A strict-correlation bound on the ground state of three electrons hopping on 10 sites of a square lattice

A finite lattice model has three spin-½ electrons, at most two per site. The sites are A (1,0), B (2,0), C (3,0), D (1,1), E (2,1), F (3,1), G (0,2), H (1,2), J (1,3), K (2,3):

    A B C
    D E F
  G H
    J K

The Coulomb pair energy 36/r is rounded to w = 36, 25, 18, 16, 13, 12, 11, 10 at squared distances r² = 1, 2, 4, 5, 8, 9, 10, 13. A pair on one site has w = 50. With n_i counting the particles on site i, the Hamiltonian is Ĥ = T + W, where W is the total repulsion and T hops with amplitude −t = −15 along the bonds AB, AD, BC, BE, CF, DE, DH, EF, GH, HJ, JK. E₀ is its lowest eigenvalue.

Bounds are rounded outwards (lower ones down, upper ones up). Gaps come from the printed numbers.

The pair energies are
   A  B  C  D  E  F  G  H  J  K
A 50 36 18 36 25 16 16 18 12 11
B    50 36 25 36 25 13 16 11 12
C       50 16 25 36 10 13 10 11
D          50 36 18 25 36 18 16
E             50 36 16 25 16 18
F                50 11 16 13 16
G                   50 36 25 16
H                      50 36 25
J                         50 36
K                            50

Upper bounds. Without hopping, the best configuration (list of occupied sites) is CGK, with repulsion 10 + 11 + 16 = 37, so E₀ ≤ 37. A trial vector from diagonalizing 450 states of least |S_z| gives E₀ ≤ −37.33, with ⟨n⟩ = A 0.30, B 0.42, C 0.36, D 0.27, E 0.32, F 0.30, G 0.10, H 0.27, J 0.45, K 0.22 (rounding makes them total 3.01). Gaps are relative to the 74.33 that hopping gains.

Lower bounds. For any potential u, Ĥ = (T + Σ u_i n_i) + (W − Σ u_i n_i). The first part describes free fermions, and is at least the sum of its lowest filled levels, which are rounded down here. The second is classical, and is at least its minimum over the 210 configurations.
1. Take u = 0. The filled levels sum to −2·37.69 − 26.68 = −102.06. The classical minimum is 37, at CGK. So E₀ ≥ −65.06 (gap 37%).
2. Take the mean field of the trial occupations, Σ_{j≠i} w_ij ⟨n_j⟩ + 25⟨n_i⟩, rounded and shifted: u = (10, 17, 8, 19, 24, 11, 0, 15, 1, 1). The filled levels sum to −2·23.26 − 19.00 = −65.52. The classical minimum is 50 − 36 = 14, at AFH (tied with BFH). So E₀ ≥ −51.52 (gap 19%).
3. Maximize over u, which is Kohn–Sham theory with the strictly correlated functional, and round: u = (6, 13, 3.5, 13, 19.5, 4.5, 1.5, 13, 1, 0). The filled levels sum to −2·27.03 − 20.87 = −74.93. The classical minimum is 49 − 22.5 = 26.5, at ACH (tied with AEJ, AFH, BFH, BGK, CDJ, CDK and CEG). So E₀ ≥ −48.43 (gap 15%).

Before u is rounded, mixtures of the free ground states and of the classical minima share one density, A 0.26, B 0.39, C 0.37, D 0.30, E 0.29, F 0.31, G 0.13, H 0.33, J 0.42, K 0.20 (uncertified). The determinant of the filled levels is itself a trial state, with energy at most −33.9. The gap of 11.10 has two sources: the trial vector lies 2.33 above step 3's sum of levels and 8.77 above its classical minimum. Eight of the vector's likeliest configurations are
configuration | repulsion W | Σu | W − Σu above its minimum | probability
CDJ | 16 + 10 + 18 = 44 | 17.5 | 0 | 0.035
BEJ | 36 + 11 + 16 = 63 | 33.5 | 3 | 0.035
ACJ | 18 + 12 + 10 = 40 | 10.5 | 3 | 0.034
BFJ | 25 + 11 + 13 = 49 | 18.5 | 4 | 0.032
AFJ | 16 + 12 + 13 = 41 | 11.5 | 3 | 0.032
CEJ | 25 + 10 + 16 = 51 | 24 | 0.5 | 0.030
BDJ | 25 + 11 + 18 = 54 | 27 | 0.5 | 0.030
BCJ | 36 + 11 + 10 = 57 | 17.5 | 13 | 0.028

Changing the hopping, with u optimized anew and each gap relative to that hopping's gain:
t | E₀ ≥, with u = 0 | E₀ ≥, best u | E₀ ≤ | gap
1 | 30.1 | 35.56 | 36.39 | 136%
2 | 23.3 | 31.87 | 34.67 | 120%
8 | −17.5 | −3.09 | 5.97 | 29%
15 | −65.1 | −48.43 | −37.33 | 15%
20 | −99.1 | −81.52 | −69.81 | 11%
80 | −507.2 | −486.94 | −473.65 | 2.6%